The low levels of LiH₇⁹⁺ as a centred hexagonal pyramid

Nucleus 1 (charge 1) is at (0,0,0); nuclei 2–7 (charge 1) are at height z = 0, 1 from the z axis, at azimuths 0°, 60°, …, 300°; nucleus 8 (charge 3) is at (0,0,1). They are held fixed. An electron in ℝ³, at distances r₁, …, r₈ from them, has H = −½Δ − 1/r₁ − … − 1/r₇ − 3/r₈ in atomic units. Which levels lie below −4.205, and in what order?

Bounds are rounded outwards (lower ones down, upper ones up). Gaps come from the printed bounds, as does the estimate's percentage error, which is rounded down.

The point group C₆v makes the sites within {2–7} equivalent. Its 6 symmetry sectors are named here by a function that belongs to each, about the centroid, (s) being the invariant one and φ the azimuth; (x,y) and (xy) are 2-fold. The second level of (s) is called 2(s). One s orbital on each of the 8 sites spans 3×(s), (x,y), (xy) and (cos 3φ), and the 24 p orbitals span 4×(s), 5×(x,y), 3×(xy), 2×(cos 3φ), (sin 3φ) and (sin 6φ).

Charge 3 alone has shells at −9/2, −9/8 and −1/2, and the others add −5.24 at its site. First-order perturbation theory within each shell is uncertified, and its states needn't resemble the true ones. Matched to each sector's levels by rank, it puts 1(s) near −9.728, 2(s) near −6.382, 1(x,y) near −5.148, 3(s) near −4.081, 4(s) near −2.906, 2(x,y) near −2.877 and 1(xy) near −2.739.

By Birman–Schwinger, the levels below −(2.9)²/2 are as many as the eigenvalues above 2.9 of Σ ZᵢPᵢₙ/n, where Zᵢ is site i's charge and Pᵢₙ projects on its shell n of Sturmians (hydrogen orbitals with exponent 2.9) in the inner product of −½Δ + 4.205. Past shell N, replacing 1/n by 0 can only lower that count, and by 1/(N+1) only raise it. The larger count is finite once 10/(N+1) < 2.9, from N = 3 on. Interval arithmetic gives these numbers of levels in each sector, and of states in all:
N | (s) | (x,y) | (xy) | others | states | time
2 | ≥1 | ≥0 | ≥0 | ≥0 | ≥1 | 10 ms
3 | 2–6 | 1–3 | 0–1 | 0–1 | 4–15 | 50 ms
4 | 3–5 | 1–2 | 0–1 | 0 | 5–11 | 60 ms
6 | 4 | 2 | 1 | 0 | 10 | 0.1 s
So exactly 10 states, not counting spin, lie below −4.205.

Moving the exponent from 2.9 until a count changes encloses each level E.
level | N=4 (0.2 s) | N=8 (0.6 s) | N=13 (8.4 s) | functions | last gap/(−E)
1(s) | [−10.7, −9.3] | [−10.14, −9.95] | [−10.084, −10.030] | 695 | 0.5%
2(s) | [−8.17, −6.88] | [−7.87, −7.72] | [−7.822, −7.783] | 695 | 0.5%
3(s) | [−5.36, −4.35] | [−5.185, −5.153] | [−5.1751, −5.1671] | 695 | 0.2%
4(s) | [−5.12, −3.78] | [−4.771, −4.698] | [−4.748, −4.729] | 695 | 0.4%
1(x,y) | [−6.81, −6.15] | [−6.740, −6.721] | [−6.7345, −6.7300] | 1095 | 0.07%
2(x,y) | [−4.79, −3.60] | [−4.605, −4.578] | [−4.5987, −4.5943] | 1095 | 0.1%
1(xy) | [−5.0, −3.7] | [−4.816, −4.784] | [−4.8077, −4.8018] | 1083 | 0.1%
Of 14 pairs of levels in different sectors, these columns order 9, 14 and 14. N = 13 proves 1(s) < 2(s) < 1(x,y) < 3(s) < 1(xy) < 4(s) < 2(x,y).

The first excitation, to 2(s), costs between 2.20 and 2.31. The first-order estimate wrongly puts 4(s) below 1(xy) and 2(x,y) below 1(xy). The estimate −2.739 for 1(xy) is at least 42% too high.

With all lengths times 2, N = 13 gives 1(s) in [−7.27, −6.97], 2(s) in [−4.943, −4.919], 1(x,y) in [−4.1808, −4.1745], 3(s) in [−3.683, −3.653], 1(xy) in [−3.477, −3.463], 4(s) in [−3.629, −3.586] and 2(x,y) in [−3.463, −3.447]. So on the way 1(xy) crosses 4(s).